Blume–Emery–Griffiths model on the centred square lattice, with J₁, K₁, h and D

The infinite centred square lattice consists of the integer points (x, y), of type A where x + y is even and B where it is odd, with metric R² = x² + y². Each site has a spin S = 0 or ±1, and H = Σ J SᵢSⱼ + Σ K Sᵢ²Sⱼ² + Σ D Sᵢ² − Σ h Sᵢ, counting each pair once, with couplings labelled by symmetry class.

class | R² | example | pairs per site
1 | 1 | (0,0) to (1,0), A–B | 2

Bound the ground-state energy per site, E₀, for (J₁, K₁, h, D) = (−4, −1, 1, 2), (3, 2, 8, 1), (−20, 15, 4, 29) and (3, 1, 1, −1).

With spatial averages M = ⟨S⟩, Q = ⟨S²⟩, C = ⟨SᵢSⱼ⟩ and X = ⟨Sᵢ²Sⱼ²⟩, the energy per site is E = 2J₁C₁ + 2K₁X₁ − (1/2)hM_A − (1/2)hM_B + (1/2)DQ_A + (1/2)DQ_B. An inequality that holds in every state of a small cluster can be averaged over all the cluster's symmetry images. That makes it a linear constraint on these moments in any configuration, periodic or not. Below, a, b, c, … are the values on a cluster's sites, in order, and brackets give the classes of their pairs. Each step adds a constraint that the last optimum violates, and minimizes E again. The steps were picked from a wider search, with the final certificate known.

For (−4, −1, 1, 2), E = −(1/2)M_A − (1/2)M_B + Q_A + Q_B − 8C₁ − 2X₁. Term by term, E ≥ −11 at the moments (M_A, M_B, Q_A, Q_B, C₁, X₁) = (1, 1, 0, 0, 1, 1).
On the site a (0,0) [type A], the integer N = a has ⟨N⟩ = M_A and ⟨N²⟩ = Q_A, so N(N−1) ≥ 0 gives L₁ = −M_A + Q_A ≥ 0. It was −1 at the last optimum; now linear programming gives E ≥ −21/2 at (0, 1, 0, 0, 1, 1).
On (1,0) [type B], (a)(a−1) ≥ 0 gives L₂ = −M_B + Q_B ≥ 0. It was −1; now E ≥ −10 at (0, 0, 0, 0, 1, 1).
On (0,0), (1,0) [types AB; in class 1], (a−b)(a−b−1) ≥ 0 gives L₃ = −M_A + M_B + Q_A + Q_B − 2C₁ ≥ 0. It was −2; now E ≥ −19/2 at (0, 1, 0, 1, 1, 1).
On the sites of L₃, (a−b)(a−b+1) ≥ 0 gives L₄ = M_A − M_B + Q_A + Q_B − 2C₁ ≥ 0. It was −2; now E ≥ −9 at (1, 1, 1, 1, 1, 1).
The certificate is E + 9 = (1/2)L₁ + (1/2)L₂ + (1/4)L₃ + (1/4)L₄ + 7(1 − C₁) + 2(1 − X₁), in which no term is negative. From above, a search of periodic cells suggests S = +1 everywhere. Per cell SᵢSⱼ sums to 4 over 4 pairs, which matches the optimum, so E₀ = −9.
Relative to the ordering energy (a uniformly random configuration’s energy minus this one’s), 4/9 + 9 = 85/9, the gap went 21%, 16%, 11%, 5.3%, 0, and dropping one constraint reopens it to 5.3% (L₃) or 5.3% (L₄). Dropping just L₁ or L₂ costs nothing. For general couplings the multipliers are h/2 on L₁, h/2 on L₂, (D − h)/4 on L₃, (D − h)/4 on L₄, h − 2J₁ − D on (1 − C₁) and −2K₁ on (1 − X₁). Varying h alone, the proof holds for 0 ≤ h ≤ 2.

For (3, 2, 8, 1), E = −4M_A − 4M_B + (1/2)Q_A + (1/2)Q_B + 6C₁ + 4X₁. With L₁ to L₄, E ≥ −13 at (1, 1, 1, 1, −1, 0).
On the sites of L₃, (a+b)(a+b−1) ≥ 0 gives L₅ = −M_A − M_B + Q_A + Q_B + 2C₁ ≥ 0. It was −2; now E ≥ −7 at (1, 1, 1, 1, 0, 0).
On the sites of L₃, (a+b−1)(a+b−2) ≥ 0 gives L₆ = 2 − 3M_A − 3M_B + Q_A + Q_B + 2C₁ ≥ 0. It was −2; now E ≥ −6 at (1, 0, 1, 1, −1/2, 0).
On the sites of L₃, −a² − b² + a²b² ≥ −1 in all 3² states, so L₇ = 1 − Q_A − Q_B + X₁ ≥ 0. It was −1; now E ≥ −7/2 at (1, 0, 1, 0, 0, 0).
The certificate is E + 7/2 = L₁ + L₂ + 3L₅ + (7/2)L₇ + (1/2)X₁. Take S = 0 on type A and S = +1 on type B. Per cell SᵢSⱼ sums to 0 over 4 pairs, and the moments are (0, 1, 0, 1, 0, 0), so E₀ = −7/2.
Relative to the ordering energy, 22/9 + 7/2 = 107/18, the gap went 160%, 59%, 42%, 0, and dropping one constraint reopens it to 56% (L₅) or 42% (L₇). Dropping just L₁ or L₂ costs nothing.

For (−20, 15, 4, 29), E = −2M_A − 2M_B + (29/2)Q_A + (29/2)Q_B − 40C₁ + 30X₁. With L₁ to L₇, E ≥ −15/2 at (1/2, 1/2, 1/2, 1/2, 1/2, 0).
On the sites of L₃, −ab + a²b² ≥ 0 in all 3² states, so L₈ = −C₁ + X₁ ≥ 0. It was −1/2; now E ≥ 0 at (0, 0, 0, 0, 0, 0).
The certificate is E = 4L₂ + (7/2)L₃ + (3/2)L₄ + 30L₈ + (19/2)Q_A + (11/2)Q_B. Take S = 0 everywhere. Per cell SᵢSⱼ sums to 0 over 4 pairs, which matches the optimum, so E₀ = 0.
Relative to the ordering energy, 98/3, the gap went 23%, 0, and dropping one constraint reopens it to 9.2% (L₃), 9.2% (L₄) or 23% (L₈). Dropping just L₂ costs nothing. As X₁ = −(1/4)L₃ − (1/4)L₄ + L₈ + (1/2)Q_A + (1/2)Q_B, and X₁ ≥ 0 always, any configuration within ε of E₀ has 0 ≤ X₁ ≤ (1/11)ε.

For (3, 1, 1, −1), E = −(1/2)M_A − (1/2)M_B − (1/2)Q_A − (1/2)Q_B + 6C₁ + 2X₁. With L₁ to L₈, E ≥ −6 at (0, −1, 1, 0, −1, 0).
On the sites of L₃, ab + a²b² ≥ 0 in all 3² states, so L₉ = C₁ + X₁ ≥ 0. It was −1; now E ≥ −5 at (1, −1, 1, 1, −1, 1).
The certificate is E + 5 = (1/2)L₅ + 2L₉ + (1 − Q_A) + (1 − Q_B) + 3(1 + C₁). Take S = +1 on type A and S = −1 on type B. Per cell SᵢSⱼ sums to −4 over 4 pairs, which matches the optimum, so E₀ = −5.
Relative to the ordering energy, 2/9 + 5 = 47/9, the gap went 19%, 0, and dropping one constraint reopens it to 6.4% (L₅) or 19% (L₉). For general couplings the multipliers are h/2 on L₅, 2K₁ on L₉, 0 on (1 − M_A), (h − D)/2 on (1 − Q_A), (h − D)/2 on (1 − Q_B) and 2J₁ − 2K₁ − h on (1 + C₁). Varying h alone, the proof holds for 0 ≤ h ≤ 4.

The searches whose results were kept took 0.2 s.